Error bounds on the dipole moment μ_z of the phenoxyl radical

The phenoxyl radical, C₆H₅O, is the planar ring C(O)–CH–CH–CH–CH–CH, numbered 1 to 6 in that order, with O7 on C1. The ring atoms lie on a circle in the yz plane, with z pointing from its centre to C1 and numbers increasing from +z towards +y, and outside bonds are radial. Its bonds, and their symmetric copies, are C1–C2 = 1.45, C2–C3 = 1.38, C3–C4 = 1.41, C1–O7 = 1.25 and C–H = 1.09 Å. Ĥ is the Coulomb Hamiltonian of 7 π electrons (42 more are frozen) in 7 orbitals: π₁² π₂² π₃² π₄¹ of Hartree–Fock (ROHF) in cc-pVDZ, and the 3 virtual π combinations closest to the STO-3G space. Its rounded integrals define a finite-basis problem, not the continuum one. Energies are in mEh, with totals counted from E(ROHF) = −304.957 Eh. The spin-averaged Fock levels are π₁ −541 (31% on C1), π₂ −428 (35% on C4), π₃ −359 (26% each on C3 and C5), π₄ −171 (62% on O7), π₅ 233 (26% each on C2 and C6), π₆ 247 (35% on C4) and π₇ 450 (19% on C1). Percentages are uncertified weights of orbitals on atoms and, below, of vectors in excitations i → a of the ROHF determinant (only the largest are listed).

ψ is the lowest of 404 ²B₁ states (in C₂v), and A is the dipole moment μ_z, Σqz over all charges q, about the centre of nuclear charge (in D). Operators are projected on these states. Enclose ⟨A⟩ in ψ from the means E, a and standard deviations σ, Δ of Ĥ, A in trial states φ: configuration interaction truncated by excitation rank. A sharp floor under the second level may be used. Bounds are rounded outwards. Widths are taken from the printed bounds; other table entries, intermediate steps and diagnostics use unrounded values.

As an exception, ratios quoted in the text come from the printed numbers. Bounds on sin θ are rounded up, and the worst-case cos θ down.

The one-electron matrix of A has the rounded eigenvalues −10.92, −4.94, −1.47, −1.39, 5.16, 5.24, 8.6, and the frozen electrons add −1.09. Filling the unrounded ones from either end with 4 up spins and 3 down spins gives A₋ = −37.2 ≤ A ≤ A₊ = 35.6. Shell by shell, ROHF gives −1.087 (frozen electrons) − 2×2.024 (π₁) + 2×1.986 (π₂) + 2×1.994 (π₃) − 6.116 (π₄) ≈ −3.29. The determinant's Δ² = 5.01² (π₂ → π₄) + 2×3.28² (π₃ → π₅) + 3.87² (π₄ → π₆) + 2×1.65² (π₂ → π₆) + 1.39² (π₁ → π₄) + … ≈ 8.33², and its σ² = 239² is 11% π₃² → π₅², 9.7% π₂ → π₆ and 8.9% π₂ π₃ → π₅ π₆. The second ²B₁ level (48% π₂ → π₄), rounded down, is β = 53. A verified Cholesky factorization of Ĥ − β plus a rank-one term proves that only ψ lies below it (this step needs the whole matrix, and is not timed below).

Write ψ = φ cos θ + χ sin θ, with χ ⊥ φ. Any admixture of levels above β adds to the spread of φ's energy, so (Temple, Eckart) tan θ ≤ σ/(β − E), which for CISD is 94.73/(53 + 80.4): at worst, sin θ = 0.580 and cos θ = 0.8146. If B ⪰ 0 has mean b in φ, Cauchy–Schwarz gives ⟨B⟩ ≥ ⟨ψ|B|φ⟩²/b ≥ (b cos θ − Δ sin θ)²/b for a positive bracket (Weinhold). Here a = −3.18 and Δ = 6.843. For B = A + 37.2 the bracket is 34.02×0.8146 − 6.843×0.580 = 23.74, so ⟨A⟩ ≥ −37.2 + 23.74²/34.02 ≈ −21. For B = 35.6 − A the bracket is 38.78×0.8146 − 6.843×0.580 = 27.62, so ⟨A⟩ ≤ 35.6 − 27.62²/38.78 ≈ 16.

The same steps for each trial state, with the milliseconds taken to find it, give:
φ | dimension | ms | E | σ | a | Δ | sin θ ≤ | lower | upper
ROHF | 1 | <0.1 | 0.0 | 239 | −3.29 | 8.33 | 0.977 | A₋ | A₊
CIS | 15 | 0.2 | −25.2 | 224 | −3.43 | 7.62 | 0.944 | −36.8 | 34.8
CISD | 89 | 0.4 | −80.4 | 94.7 | −3.18 | 6.84 | 0.580 | −20.6 | 15.9
CISDT | 239 | 2 | −85.8 | 60.1 | −3.19 | 6.65 | 0.398 | −13.2 | 7.7
CISDTQ | 361 | 6 | −88.0 | 16.3 | −3.15 | 6.58 | 0.116 | −5.1 | −1.1
CISDTQ5 | 399 | 7 | −88.1 | 6.17 | −3.15 | 6.58 | 0.0438 | −3.8 | −2.5

Every interval contains the ROHF value, −3.29, so the direction of the correlation shift is not decided. ⟨A⟩ is negative, as CISDTQ is the first to prove. The width at CISDTQ5 is 9.2 times 0.142, the distance from ROHF's −3.291 to the uncertified true −3.149.

Diagonalization (uncertified) gives E₀ = −88.08 and ⟨A⟩ = −3.149, and locates the slack. For some of the trial states, the table compares the bound on sin θ that an exact E₀ would allow with the true value, and then shows what the error χ is made of and how much it changes ⟨A⟩:
φ | E − E₀ | Eckart's √((E − E₀)/(β − E₀)) | true sin θ | χ | cosine of χ and (A − a)φ | linear term, sin 2θ ⟨χ, Aφ⟩ | ⟨A⟩ − a
CISD | 7.7 | 0.24 | 0.097 | 59% triples | 0.017 | 0.023 | 0.033
CISDT | 2.3 | 0.13 | 0.040 | 88% quadruples | 0.068 | 0.036 | 0.037
CISDTQ | 0.12 | 0.030 | 0.0078 | 86% 5-fold excitations | 0.014 | 0.0014 | 0.0015
CISDTQ5 | 0.014 | 0.0100 | 0.0023 | 98% 6-fold excitations | 0.016 | 0.00047 | 0.00047

At CISDT, the bound on sin θ is 9.9 times the truth: it allows for an error only 141 above E₀, while the root-mean-square excitation is 1510. For CISDT, (A − a)φ is 86% singles and χ mainly quadruples, and taking the two as parallel overstates the linear term 15-fold.

With CISDTQ5's sin θ ≤ 0.0438, other observables are bounded too:
observable | range | ROHF | a | Δ | lower | upper
occupation of π₅, the number of electrons in that orbital | [0, 2] | 0 | 0.087 | 0.343 | 0.059 | 0.121
quadrupole moment Θ_xx, ½Σq(3x² − r²) over all charges q, about the centre of nuclear charge (in ea₀²) | [−14.3, 12.4] | −3.39 | −3.01 | 4.17 | −3.40 | −2.61